An off-centre donor in a parabolic well and a perpendicular magnetic field

The confinement has ω_z = 0.1, and B = 3 lies along z. In effective atomic units and without spin, H = ½(p + A)² + 0.005(z − 1)² − 1/r, with A = (−1.5y, 1.5x, 0). Enclose E, the lowest level with L_z = m = −1, in the 3D continuum.

Bounds, including intermediate ones, are rounded outwards (lower ones down, upper ones up). Gaps and percentages come from the printed numbers.

In this sector H = H₀ − 1/r with H₀ = ½p² + 1.125ρ² + 0.005z² − 0.01z − 1.495, where ρ² = x² + y². Its transverse frequency is 1.5. Its spectrum in the sector starts at E₀ = 2·1.5 + 0.5·0.1 − 1.5 = 1.55.

Dropping the harmonic terms leaves the Coulomb level n = 2, so E ≥ −1/8 − 1.5. By the diamagnetic inequality, 0.285(p + A)² − 1/r ≥ −0.5/0.57. The rest of H is at least 0.6777, so E ≥ −0.1995. The tangent 1.125ρ² ≥ 1.4309 − 0.455/ρ² turns |m| = 1 into 0.3 and n into 1.3, so dropping the well in z, E ≥ −0.3650. Giving 0.13p² to the attraction puts its level n = 2 at −0.125/0.26. Then H₀ − 0.13p² starts at 3.05·√0.74 − 1.5 ≥ 1.1237. Together, E ≥ 0.6429. From above, the trial function r e^(−λr) with nℓ = 2p has ⟨H⟩ = 0.5λ² − 0.5λ − 1.495 + 6.7575/λ², and λ = 2.1 gives E ≤ 1.1924.

To prove E ≥ ε, show that H − ε has no negative eigenvalue. For a share t of the kinetic energy, write H − ε = [t(p² + λ²)/2 − 1/r] + W. The bracket is diagonal in the Sturmians, which are Coulomb functions with the common exponent λ and ⟨1/r⟩ = 1. Its entries are tλn − 1, with n = radial nodes + ℓ + 1, so only the first few are negative. If W ≥ 0, then W ≥ WP(PWP)⁻¹PW for any projector P (Aronszajn), and with P on a few Sturmians that leaves a finite matrix. For one function φ, with w = ⟨s, Wφ⟩ on each Sturmian s, the determinant changes sign, so that one negative eigenvalue is lifted, if ⟨φ, Wφ⟩ + Σw²/(tλn − 1) < 0. Sturmians left out of a table have w = 0.

Take t = 0.205, λ = 2.2 and ε = 0.721. Then H₀ − 0.1025p² starts at 3.05·√0.795 − 1.5 ≥ 1.2194. That is at least ε + tλ²/2 = 1.2171, so W ≥ 0. For the single Sturmian φ with nℓ = 2p,
  Wφ = [3.498/r − 4.636 + 1.125ρ² + 0.005z² − 0.01z]φ.
The table has each operator's element between s and φ at λ = 1. By scaling, w is their sum with the weights −4.636/2.2 ≈ −2.10727, 1.125/2.2³ ≈ 0.105654, 0.005/2.2³ ≈ 4.69572e-4 and −0.01/2.2² ≈ −0.00206612, plus 3.498 for s = φ.
s (nℓ) | overlap | ρ² | z² | z | w | tλn − 1 | w²/(tλn − 1)
2p | 2 | 12 | 3 | 0 | 0.5527 | −0.098 | −3.117
3p | −1 | −18 | −9/2 | 0 | 0.2034 | 0.353 | 0.1172
3d | 0 | 0 | 0 | 3 | −0.006198 | 0.353 | 1.1e-4
4p | 0 | 18√10/5 | 9√10/10 | 0 | 1.204 | 0.804 | 1.803
4d | 0 | 0 | 0 | −√6/2 | 0.002530 | 0.804 | 8.0e-6
4f | 0 | −8√15/5 | 8√15/5 | 0 | −0.6518 | 0.804 | 0.5284
5p | 0 | −6√5/5 | −3√5/10 | 0 | −0.2838 | 1.255 | 0.06418
5f | 0 | 2√30/5 | −2√30/5 | 0 | 0.2304 | 1.255 | 0.04230
The last column and ⟨φ, Wφ⟩ = 0.5527 add up to −0.0091 < 0. That lifts the bracket's only negative entry, so E ≥ 0.721.

Now P takes all Sturmians with n ≤ N. The upper bound is Rayleigh–Ritz's in the same shells, with its own λ, and both are checked in interval arithmetic.
N | functions | λ | t | lower | upper | gap/binding | seconds, given λ
2 | 1 | 2.3 | 0.193 | 0.724 | 1.20 | 0.64 | 0.02
3 | 3 | 3 | 0.132 | 0.740 | 1.01 | 0.36 | 0.02
4 | 6 | 2.5 | 0.164 | 0.769 | 0.868 | 0.13 | 0.02
6 | 15 | 3 | 0.125 | 0.790 | 0.819 | 0.039 | 0.02
8 | 28 | 3 | 0.1228 | 0.8036 | 0.8094 | 0.0078 | 0.03
11 | 55 | 3 | 0.1224 | 0.80596 | 0.80706 | 0.0015 | 0.08
15 | 105 | 4 | 0.0778 | 0.806377 | 0.806463 | 1.2e-4 | 0.1
21 | 210 | 4 | 0.0778 | 0.8064204 | 0.80642279 | 3.2e-6 | 0.3
29 | 406 | 4 | 0.0778 | 0.806421940 | 0.806421966 | 3.5e-8 | 1
The binding energy obeys 0.743578034 ≤ E₀ − E ≤ 0.743578060, and relative gaps use its lower end. The earlier lower bounds fall short of the best upper one by 327% (free atom), 135% (diamagnetic inequality), 158% (tangent), 22% (shared kinetic energy) and 11% (one-function projection).

Keeping only the lowest angular momenta, at N = 15 and the same λ, with t searched afresh:
max ℓ | its weight in ψ at N = 29 (uncertified) | lower | upper
1 | 0.8849 | 0.747 | 0.96
2 | 2.8e-4 | 0.756 | 0.96
3 | 0.0969 | 0.795 | 0.838
4 | 1.2e-4 | 0.795 | 0.838
5 | 0.0147 | 0.8030 | 0.8142

The best Ritz function's moments (uncertified), with the first trial's in brackets, are ⟨1/r⟩ ≈ 0.857 (1.05), ⟨ρ²⟩ ≈ 1.21 (1.36), ⟨z²⟩ ≈ 1.02 (0.340) and ⟨z⟩ ≈ 0.0424 (0).

Other levels, bounded the same way:
sector | level | lower | upper | level − E ≥ | ≤
m = 0 | 1 | 0.34294 | 0.34295 | −0.46349 | −0.46347
m = −2 | 1 | 0.95459 | 0.95460 | 0.14816 | 0.14818
m = −3 | 1 | 1.03458 | 1.03459 | 0.22815 | 0.22817

Varying the offset, which leaves E₀ the same:
offset | binding at least | at most
0.1 | 0.74827 | 0.74836
0.6 | 0.74664 | 0.74665
1 | 0.74357 | 0.74358
1.3 | 0.74027 | 0.74028